Tangent bounds for a 3D quantum dot with 16 electrons (8 up, 8 down) at coupling 2

In the 3D continuum and in oscillator units, 16 electrons (8 up, 8 down) have H = Σ (pᵢ² + rᵢ²)/2 + Σ 2/rᵢⱼ, with 120 pairs. Bound the lowest energy E.

Final and intermediate bounds are rounded outwards (lower ones down, upper ones up), with their coefficients rounded in the safe direction. Gaps come from the printed bounds.

1. No repulsion. The shells hold 1, 3, 4 up and 1, 3, 4 down, with 22 quanta in all, so E ≥ 22 + 24 = 46.

2. One tangent. 1/r is convex in r², so 1/r ≥ 3/(2d) − r²/(2d³) for any d > 0, which leaves a solvable oscillator. The sum of rᵢⱼ² is the particle number times the sum of squared distances from the centre of mass, so only the relative modes soften, to a frequency Ω. Here Ω² = 1 − 32/d³ and the constant is 360/d. Filling shells, the relative modes give at least (89/2)Ω. At and near the optimized d:
d = 3.5: Ω = √(1 − 32/3.5³) ≥ 0.5036 and E ≥ 3/2 + (89/2)·0.5036 + 360/3.5 ≥ 126.76
d = 4.3: Ω = √(1 − 32/4.3³) ≥ 0.7729 and E ≥ 3/2 + (89/2)·0.7729 + 360/4.3 ≥ 119.61

3. Onsager's smearing. Smear each electron over a ball of radius 0.4R, which can only lower the repulsion, and add an opposite ball of charge 16 and radius R at their centre of mass. The field's energy is positive, a ball's own is 0.6Q²/radius, and the big one's potential at a distance s is at least 16(3R² − s²)/(2R³). So Σ 1/rᵢⱼ ≥ C/R − Σ rᵢⱼ²/(2R³), with C = 1.5·16² − 0.3·16²·0.4² − 0.6·16² − 0.6·16/0.4 ≥ 194.1, where step 2 had 180.
R = 3.44: Ω = √(1 − 32/3.44³) ≥ 0.4624 and E ≥ 3/2 + (89/2)·0.4624 + 388.2/3.44 ≥ 134.92

4. A determinant. Fill the unit oscillator's orbitals, labelled by Cartesian quanta: (0,0,0) (1,0,0) (0,1,0) (0,0,1) (2,0,0) (1,1,0) (1,0,1) (0,1,1) for spin up; (0,0,0) (1,0,0) (0,1,0) (0,0,1) (1,1,0) (1,0,1) (0,2,0) (0,1,1) for spin down. The pair distribution follows from the form factors ⟨a|e^(ik·r)|b⟩, quoted without e^(−x/2), where x = k²/2. Each mode contributes the Laguerre polynomial Lₙ(y) on the diagonal, and the squared modulus (m!/n!)y^(n−m)[Lₘ^(n−m)(y)]² between m < n quanta, with y half the square of that component of k.
Averaged over directions, the square of the diagonal form factors' sum is 256 − 704x/3 + 220x²/3 − 188x³/21 + 41x⁴/105.
Exchange removes the sum of all squared moduli, 8 + 47x²/15 − 13x³/35 + 139x⁴/1260 (spin up) and 8 + 47x²/15 − 13x³/35 + 139x⁴/1260 (spin down).
Halving the rest, Σ⟨e^(ik·rᵢⱼ)⟩ = (120 − 352x/3 + 503x²/15 − 431x³/105 + 107x⁴/1260)e^(−x). By Fourier transformation, xʲe^(−x) adds to ⟨rˢ⟩ the Gaussian's value times (−s/2)(1 − s/2)…(j − 1 − s/2).
In Σ⟨1/rᵢⱼ⟩ the powers of x count as 1, 1/2, 3/4, 15/8, … times √(2/π), which gives (120 − 176/3 + 25.15 − 431/56 + 107/192)·√(2/π) ≤ 63.308.
No particle can lose a quantum, so the centre of mass is in its ground state, and the relative motion has the oscillator energy 22 + 45/2 = 89/2, half of it kinetic.

5. The upper bound. Stretching only the relative coordinates by t gives ⟨H⟩ ≤ 3/2 + 89/(4t²) + 89t²/4 + 126.62/t. At t = 1.52, E ≤ 145.84.

Result: 134.92 ≤ E ≤ 145.84. Relative to the trial energy's rise above step 1, 99.84, the gaps are 19.1% (one tangent) and 10.9% (Onsager). The trial state's pairs have an rms distance of 1.52·√(16·(89/2)/120) ≈ 3.70 and a mean 1/r of 0.347, where step 2's tangent at d = 3.5 credits them with 0.269.

The smearing and the same determinant at other couplings, with gaps relative to the upper bound's rise above 46:
Coupling 0.4: 66.846 ≤ 3/2 + (89/2)·√(1 − 6.4/2.6³) + 77.64/2.6 ≤ E ≤ 3/2 + (89/4)(1.13² + 1/1.13²) + 25.3232/1.13 ≤ 69.746, a gap of 12.2%
Coupling 1.2: 103.16 ≤ 3/2 + (89/2)·√(1 − 19.2/3.1³) + 232.92/3.1 ≤ E ≤ 3/2 + (89/4)(1.35² + 1/1.35²) + 75.9696/1.35 ≤ 110.54, a gap of 11.4%
Coupling 3: 170.48 ≤ 3/2 + (89/2)·√(1 − 48/3.8³) + 582.3/3.8 ≤ E ≤ 3/2 + (89/4)(1.7² + 1/1.7²) + 189.924/1.7 ≤ 185.23, a gap of 10.6%
Coupling 5: 233.14 ≤ 3/2 + (89/2)·√(1 − 80/4.43³) + 970.5/4.43 ≤ E ≤ 3/2 + (89/4)(1.97² + 1/1.97²) + 316.54/1.97 ≤ 254.27, a gap of 10.1%
Coupling 10: 363.1 ≤ 3/2 + (89/2)·√(1 − 160/5.5³) + 1941/5.5 ≤ E ≤ 3/2 + (89/4)(2.45² + 1/2.45²) + 633.08/2.45 ≤ 397.2, a gap of 9.7%

Second case. 16 electrons (8 up, 8 down) have H = Σ (pᵢ² + rᵢ²)/2 + Σ 1/(4rᵢⱼ), with 120 pairs.

1. No repulsion. As in the last case.

2. One tangent. Here Ω² = 1 − 4/d³ and the constant is 45/d. Filling shells, the relative modes give at least (89/2)Ω. At and near the optimized d:
d = 2.3: Ω = √(1 − 4/2.3³) ≥ 0.8192 and E ≥ 3/2 + (89/2)·0.8192 + 45/2.3 ≥ 57.519
d = 2.6: Ω = √(1 − 4/2.6³) ≥ 0.8788 and E ≥ 3/2 + (89/2)·0.8788 + 45/2.6 ≥ 57.914
d = 3.2: Ω = √(1 − 4/3.2³) ≥ 0.9369 and E ≥ 3/2 + (89/2)·0.9369 + 45/3.2 ≥ 57.254

3. Onsager's smearing. Smear each electron over a ball of radius 0.4R, which can only lower the repulsion, and add an opposite ball of charge 16 and radius R at their centre of mass. The field's energy is positive, a ball's own is 0.6Q²/radius, and the big one's potential at a distance s is at least 16(3R² − s²)/(2R³). So Σ 1/rᵢⱼ ≥ C/R − Σ rᵢⱼ²/(2R³), with C = 1.5·16² − 0.3·16²·0.4² − 0.6·16² − 0.6·16/0.4 ≥ 194.1, where step 2 had 180.
R = 2.5: Ω = √(1 − 4/2.5³) ≥ 0.8625 and E ≥ 3/2 + (89/2)·0.8625 + 48.525/2.5 ≥ 59.291

4. A determinant. As in the last case.

5. The upper bound. Stretching only the relative coordinates by t gives ⟨H⟩ ≤ 3/2 + 89/(4t²) + 89t²/4 + 15.827/t. At t = 1.085, E ≤ 61.181.

Result: 59.291 ≤ E ≤ 61.181. Relative to the trial energy's rise above step 1, 15.181, the gaps are 21.5% (one tangent) and 12.4% (Onsager). The trial state's pairs have an rms distance of 1.085·√(16·(89/2)/120) ≈ 2.64 and a mean 1/r of 0.486, where step 2's tangent at d = 2.6 credits them with 0.379.

The smearing and the same determinant at other couplings, with gaps relative to the upper bound's rise above 46:
Coupling 0.05: 48.7369 ≤ 3/2 + (89/2)·√(1 − 0.8/2.4³) + 9.705/2.4 ≤ E ≤ 3/2 + (89/4)(1.02² + 1/1.02²) + 3.1654/1.02 ≤ 49.1383, a gap of 12.8%
Coupling 0.15: 54.090 ≤ 3/2 + (89/2)·√(1 − 2.4/2.45³) + 29.115/2.45 ≤ E ≤ 3/2 + (89/4)(1.05² + 1/1.05²) + 9.4962/1.05 ≤ 55.257, a gap of 12.6%
Coupling 0.375: 65.609 ≤ 3/2 + (89/2)·√(1 − 6/2.6³) + 72.7875/2.6 ≤ E ≤ 3/2 + (89/4)(1.12² + 1/1.12²) + 23.7405/1.12 ≤ 68.345, a gap of 12.2%
Coupling 0.625: 77.677 ≤ 3/2 + (89/2)·√(1 − 10/2.76³) + 121.3125/2.76 ≤ E ≤ 3/2 + (89/4)(1.2² + 1/1.2²) + 39.5675/1.2 ≤ 81.965, a gap of 11.9%
Coupling 1.25: 105.27 ≤ 3/2 + (89/2)·√(1 − 20/3.1³) + 242.625/3.1 ≤ E ≤ 3/2 + (89/4)(1.36² + 1/1.36²) + 79.135/1.36 ≤ 112.88, a gap of 11.4%